Whole electrons as constraints: the nitrite ion (NO₂⁻) as the N–O1 bond stretches, (8e, 7o)

The model geometry is C2v, with these bond lengths in Å: each N–O 1.25. Angle: O1–N–O2 117°. From there N–O1 is set to r = 1.25, 2.1, 2.5 and 3.1 Å, the pieces moving rigidly. At each point H is the Coulomb Hamiltonian of 8 electrons in the 7 active orbitals of a ¹A′ CASSCF/cc-pVDZ solution, with 8 inner orbitals (8 a′) kept full. This finite model is defined by its integrals in double precision, and its lower bounds say nothing about the continuum.

The active orbitals are rotated to diagonalize their Löwdin population on one side of the bond, A (O1), assigned to A if that exceeds ½, and made natural within each side. At 3.1 Å, A has orbitals 1 and 2 of these (Cs labels):
1 (a″): O1 2pπ
2 (a′): O1 2p
3 (a′): σ(N–O2); O2 2p 55%, N 2p 42%
4 (a″): π(N–O2); O2 2p 62%, N 2p 38%
5 (a′): in-plane π*(N–O2); N 2p 86%, O2 2p 14%
6 (a″): π*(N–O2); N 2p 60%, O2 2p 38%
7 (a′): σ*(N–O2); N 2p 42%, O2 2p 31%

E(r) is H's lowest singlet eigenvalue, in millihartree (mEh) from −204.209 hartree, and the stretching energy is E(3.1 Å) − E(1.25 Å). Do the density-matrix lower bounds share out fractions of an electron, and what does it buy to forbid that?

Energy bounds are rounded outwards (lower ones down, upper ones up). The gaps and percentages that follow come from the printed numbers.

⟨H⟩ is linear in the one- and two-electron density matrices (the moments), so its minimum under conditions that every state obeys is a lower bound, here certified in interval arithmetic. The minimizing moments are called the optimum. With annihilators a, occupations n = a†a and their total N, ⟨B†B⟩ ≥ 0 for any linear combination B of monomials aa (D), a†a† (Q) or a†a (G). For aaa (T1) or a†aa (T2), the three-electron terms cancel in ⟨B†B + BB†⟩ ≥ 0. The moments are spin-invariant, and obey the sum rules ⟨X(N − 8)⟩ = ⟨XS_z⟩ = 0 for X = 1 or a†a.

A count K, meaning a sum of occupations with integer coefficients, has integer eigenvalues, so ⟨(K − j)(K − j − 1)⟩ ≥ 0 for every whole j. This cut is linear in the moments. It says that if ⟨K⟩ has the fractional part f, then K's variance is at least f(1 − f), where G only asks for 0.

Full CI gives a numerically exact trial state Ψ, and a stretching energy of 159.941 mEh. Each lower bound below is followed by its gap to the trial energy, as a share of that. N_A counts the active electrons on A, and is listed by its mean and variance (rounded and uncertified). A ! marks a variance that no state could have.
r | E ≤ | N_A in Ψ | E ≥ by DQG | its N_A | E ≥ by DQG+T1+T2 | its N_A
1.25 Å | −0.013 | 2.603, 0.553 | −9.38 (5.9%) | 2.598, 0.534 | −0.817 (0.50%) | 2.603, 0.549
2.1 Å | 121.40 | 2.835, 0.196 | 95.1 (16%) | 2.731, 0.140 ! | 113.68 (4.8%) | 2.758, 0.163 !
2.5 Å | 147.02 | 2.936, 0.076 | 117.5 (18%) | 2.752, 0.047 ! | 138.35 (5.4%) | 2.810, 0.058 !
3.1 Å | 159.928 | 2.988, 0.014 | 118.4 (26%) | 2.736, 0.007 ! | 143.93 (10%) | 2.791, 0.009 !
So at 3.1 Å, DQG and DQG+T1+T2 share the charge between the sides as no state or mixture of states could.

At 3.1 Å, Ψ has the leading weights |2122100⟩ 0.918, |2120120⟩ 0.039, |2111111⟩ 0.016, |2022200⟩ 0.011 (digits are occupations), and the mean occupations 2.00, 0.99, 1.97, 1.90, 1.01, 0.10, 0.03. The DQG optimum has 1.40, 1.34, 1.96, 1.89, 1.07, 0.30, 0.04. A search over coefficients 0 and ±1 now adds, at first one at a time, cuts that are violated by over 0.001 (n with no arrow counts both spins). Each line describes the optimum under the cuts above it, only the first few are shown, and a sum marked ≈ was taken before rounding. From DQG, each line's cut is the best of up to six tried, except an opening one for N_A.

From DQG, where E ≥ 118.4:
K = N_A = n₁ + n₂ has the mean 1.401 + 1.336 ≈ 2.736 and, from its terms' variances and covariances, the variance 0.242 + 0.229 + 2(−0.232) ≈ 0.007, below 0.736×0.264 = 0.194 (in Ψ, 2.988 and 0.014). Imposing ⟨(K − 2)(K − 3)⟩ ≥ 0 gives E ≥ 148.96, with 74% of the gap closed.
K = n₃↓ + n₄ + n₆ + n₇ − n₁ − n₂ − n₅ has the mean −0.934 and the variance 0.033, below 0.066×0.934 = 0.062 (in Ψ, −0.981 and 0.021). Imposing ⟨K(K + 1)⟩ ≥ 0 gives E ≥ 149.19, with 74% of the gap closed so far.
K = n₁↑ + n₂↑ − n₅↓ − n₆↓ has the mean 0.914 and the variance 0.060, below 0.914×0.086 = 0.079 (in Ψ, 0.937 and 0.063). Imposing ⟨K(K − 1)⟩ ≥ 0 gives E ≥ 149.59, with 75% of the gap closed so far.
K = n₁ + n₂ + n₅ has the mean 3.977 and the variance 0.010, below 0.977×0.023 = 0.022 (in Ψ, 3.999 and 0.001). Imposing ⟨(K − 3)(K − 4)⟩ ≥ 0 gives E ≥ 150.05, with 76% of the gap closed so far.

From DQG+T1+T2, where E ≥ 143.93:
K = N_A = n₁ + n₂ has the mean 2.791 and the variance 0.009, below 0.791×0.209 = 0.165 (in Ψ, 2.988 and 0.014). Imposing ⟨(K − 2)(K − 3)⟩ ≥ 0 gives E ≥ 158.398, with 90% of the gap closed.
K = n₃ + n₇ − n₁ has the mean 0.0424 and the variance 0.0386, below 0.0424×0.9576 = 0.0406 (in Ψ, 0.0017 and 0.0038). Imposing ⟨K(K − 1)⟩ ≥ 0 gains next to nothing.

At 2.1 Å, the orbitals are 1 [O1 2pπ, a″], 2 [O1 2p, a′], 3 [σ(N–O2), a′], 4 [π(N–O2), a″], 5 [on N, a′], 6 [π*(N–O2), a″] and 7 [σ*(N–O2), a′], with the first 2 on A. Ψ has the leading weights |2122100⟩ 0.681, |2022200⟩ 0.106, |1122110⟩ 0.072, |1222010⟩ 0.049, and the mean occupations 1.87, 0.97, 1.97, 1.91, 1.04, 0.22, 0.03. The DQG optimum has 1.72, 1.01, 1.96, 1.91, 1.02, 0.34, 0.04.

From DQG, where E ≥ 95.1:
K = N_A = n₁ + n₂ has the mean 1.723 + 1.009 ≈ 2.731 and, from its terms' variances and covariances, the variance 0.207 + 0.238 + 2(−0.152) ≈ 0.140, below 0.731×0.269 = 0.197 (in Ψ, 2.835 and 0.196). Imposing ⟨(K − 2)(K − 3)⟩ ≥ 0 gives E ≥ 97.4, with 8.7% of the gap closed.
K = n₁ + n₂ + n₅ has the mean 3.787 and the variance 0.134, below 0.787×0.213 = 0.168 (in Ψ, 3.872 and 0.115). Imposing ⟨(K − 3)(K − 4)⟩ ≥ 0 gives E ≥ 98.1, with 11% of the gap closed so far.
K = n₁↓ + n₂↓ + n₃↑ + n₅↓ + n₇↑ − n₇↓ has the mean 2.8757 and the variance 0.1013, below 0.8757×0.1243 = 0.1088 (in Ψ, 2.9194 and 0.0834). Imposing ⟨(K − 2)(K − 3)⟩ ≥ 0 gives E ≥ 98.3, with 12% of the gap closed so far.

From DQG+T1+T2, where E ≥ 113.68:
K = N_A = n₁ + n₂ has the mean 2.758 and the variance 0.163, below 0.758×0.242 = 0.183 (in Ψ, 2.835 and 0.196). Imposing ⟨(K − 2)(K − 3)⟩ ≥ 0 gives E ≥ 113.93, with 3.2% of the gap closed.
K = n₁ + n₂ + n₅ has the mean 3.7773 and the variance 0.1699, below 0.7773×0.2227 = 0.1731 (in Ψ, 3.8717 and 0.1148). Imposing ⟨(K − 3)(K − 4)⟩ ≥ 0 gives E ≥ 113.97, with 3.8% of the gap closed so far.

The lower bounds after up to 40 such cuts each (at most 12 a round), with the share of each gap that the cut for N_A alone closes, and that all of them close (– if the search found none violated by over 0.001 at the start, or there was no gap):
r | DQG and cuts | N_A alone | all cuts | DQG+T1+T2 and cuts | N_A alone | all cuts
1.25 Å | −8.57 (5.4%) | – | 8.6% | −0.817 (0.50%) | – | –
2.1 Å | 98.6 (14%) | 8.7% (E ≥ 97.4) | 13% | 113.97 (4.6%) | 3.2% (E ≥ 113.93) | 3.8%
2.5 Å | 132.07 (9.3%) | 44% (E ≥ 130.60) | 49% | 143.12 (2.4%) | 55% (E ≥ 143.11) | 55%
3.1 Å | 150.66 (5.8%) | 74% (E ≥ 148.96) | 78% | 158.411 (0.95%) | 90% (E ≥ 158.398) | 91%

At 3.1 Å, DQG with cuts (8.4 s, the whole search included) is tighter than DQG+T1+T2 without (2.4 s). In this orbital space the stretching energy is at least 118.4 − (−0.013) = 118.413 mEh by DQG, and at least 158.411 − (−0.013) = 158.424 by DQG+T1+T2 and cuts.